Bounds on the magnetization curve of the spin-1/2 Heisenberg antiferromagnet on the square-hexagon-dodecagon lattice, J = (1, 2/3, 1/2)

Spins 1/2 sit on the infinite square-hexagon-dodecagon lattice (4.6.12). Its 2D cell has twelve sites (A1 to A12), and A10(−1,1) is A10 shifted by (−1,1) cells. Each cell's 18 bonds form three symmetry classes:
class 1, J₁ = 1: A1–A4, A2–A3, A5–A6, A7–A9, A8–A11, A10–A12 (making dimers)
class 2, J₂ = 2/3: A1–A2, A3–A4, A5–A11, A6–A8, A7–A10, A9–A12 (making dimers)
class 3, J₃ = 1/2: A1–A5, A2–A10(−1,1), A3–A8(0,1), A4–A9, A6–A7, A11–A12(−1,0) (making dimers)
H = Σ J Sᵢ·Sⱼ − h Σ Sᶻᵢ counts each bond once, with ħ = 1. Bound the ground-state energy per site e at every h ≥ 0, and the field h* at which all spins become polarized.

Decimal bounds and ranges are rounded outwards (lower ends down, upper ends up). Gaps come from the rounded bounds.

Let c₁, c₂, c₃ be the mean of ⟨S·S⟩ over each class, and m that of ⟨Sᶻ⟩. Then e = (1/2)c₁ + (1/3)c₂ + (1/4)c₃ − hm. A piece with total spin T has Tᶻ ≤ T, so any rising line under its levels, plotted against T, is an operator inequality in Tᶻ. Averaged over the piece's symmetry copies, it holds for these means in any state. S₁, S₂, … are a piece's spins as listed, and a sum of spins shares its letter with its quantum number.

The bond A1–A4 has levels −3/4, 1/4 at T = 0, 1, so c₁ ≥ max[−3/4, 2m − 3/4].
The bond A1–A2 likewise gives c₂ ≥ max[−3/4, 2m − 3/4].
The bond A1–A5 likewise gives c₃ ≥ max[−3/4, 2m − 3/4].
(a) On the three-arm star {A1, A2, A4, A5}, K = S₂+S₃+S₄ and T = S₁+K give S₁·K = (1/2)T(T+1) − (1/2)K(K+1) − 3/8. Its lowest level for each T is −3/4, −5/4, 3/4 at T = 0, 1, 2, and Tᶻ averages to 4m. So
  c₁ + c₂ + c₃ ≥ max[−5/4, 8m − 13/4].
(b) On the square {A1, A3, A2, A4} (opposite corners first), K = S₁+S₂, L = S₃+S₄ and T = K+L give K·L = (1/2)T(T+1) − (1/2)L(L+1) − (1/2)K(K+1). Its lowest level for each T is −2, −1, 1 at T = 0, 1, 2, and Tᶻ averages to 4m. So
  2c₁ + 2c₂ ≥ max[−2, 4m − 2, 8m − 3].

Minimizing e under these, with c₁ ≤ 1/4, c₂ ≤ 1/4, c₃ ≤ 1/4 and |m| ≤ 1/2, gives a broken line:
h | optimal c₁, c₂, c₃ | optimal m | e ≥
0 to 1/2 | −3/4, −1/4, −1/4 | 0 | −25/48
1/2 to 3/2 | −1/2, −1/4, −1/2 | 1/8 | −11/24 − (1/8)h
3/2 to 13/6 | −1/4, −1/4, −1/4 | 1/4 | −13/48 − (1/4)h
above 13/6 | 1/4, 1/4, 1/4 | 1/2 | 13/48 − (1/2)h
As e is concave in h, and its slope is at least −1/2, only the corners need proof, each by a positive combination of the inequalities:
  h = 0: e = (1/6)c₁ + (1/4)(c₁ + c₂ + c₃) + (1/12)(c₁ + c₂) ≥ −1/8 − 5/16 − 1/12 = −25/48
  h = 1/2: e = (1/6)(c₁ − 2m) + (1/4)(c₁ + c₂ + c₃) + (1/12)(c₁ + c₂ − 2m) ≥ −1/8 − 5/16 − 1/12 = −25/48
  h = 3/2: e = (1/6)(c₁ − 2m) + (1/4)(c₃ − 2m) + (1/3)(c₁ + c₂ − 2m) ≥ −1/8 − 3/16 − 1/3 = −31/48
  h = 13/6: e = (1/2)(c₁ − 2m) + (1/3)(c₂ − 2m) + (1/4)(c₃ − 2m) ≥ −3/8 − 1/4 − 3/16 = −13/16

Trial states give upper bounds. In the cone state the spins have azimuth 0° at A1, 180° at A2, 0° at A3, 180° at A4, 180° at A5, 0° at A6, 180° at A7, 180° at A8, 0° at A9, 0° at A10, 0° at A11, 180° at A12 in every cell, and one polar angle θ. So e ≤ −(13/48) sin²θ + (13/48) cos²θ − (1/2)h cos θ, which is least at cos θ = (6/13)h, up to 1.
State 1 has each class-1 bond at its lowest level with T = Tᶻ = 0: c₁ = −3/4, c₂ = 0, c₃ = 0 and m = 0, so e ≤ −3/8.
State 2 has all spins up: c₁ = 1/4, c₂ = 1/4, c₃ = 1/4 and m = 1/2, so e ≤ 13/48 − (1/2)h.

The pieces are added one at a time below. Gaps are relative to 0.375, the size of the trial energy at h = 0. The last column is what the inequalities allow once e is at most the trial energy, before that is rounded.
h | e ≥ from bonds | with (a) | with (b) | e ≤ | gap | m over its saturated value
0 | −0.813 | −0.563 | −0.521 | −0.375 (state 1) | 39% | ≤ 0.37
0.5 | −0.813 | −0.563 | −0.521 | −0.375 (state 1) | 39% | ≤ 0.53
1 | −0.813 | −0.619 | −0.584 | −0.386 (cone) | 53% | ≤ 0.74
1.5 | −0.813 | −0.702 | −0.646 | −0.530 (cone) | 31% | 0.01 to 0.85
2 | −0.813 | −0.785 | −0.771 | −0.732 (cone) | 10% | 0.34 to 0.97

Above h = 13/6 the lower bound equals the polarized state's energy, so h* ≤ 13/6 < 2.167. The cone is lower than that state up to h = 13/6. So h* = 13/6 exactly.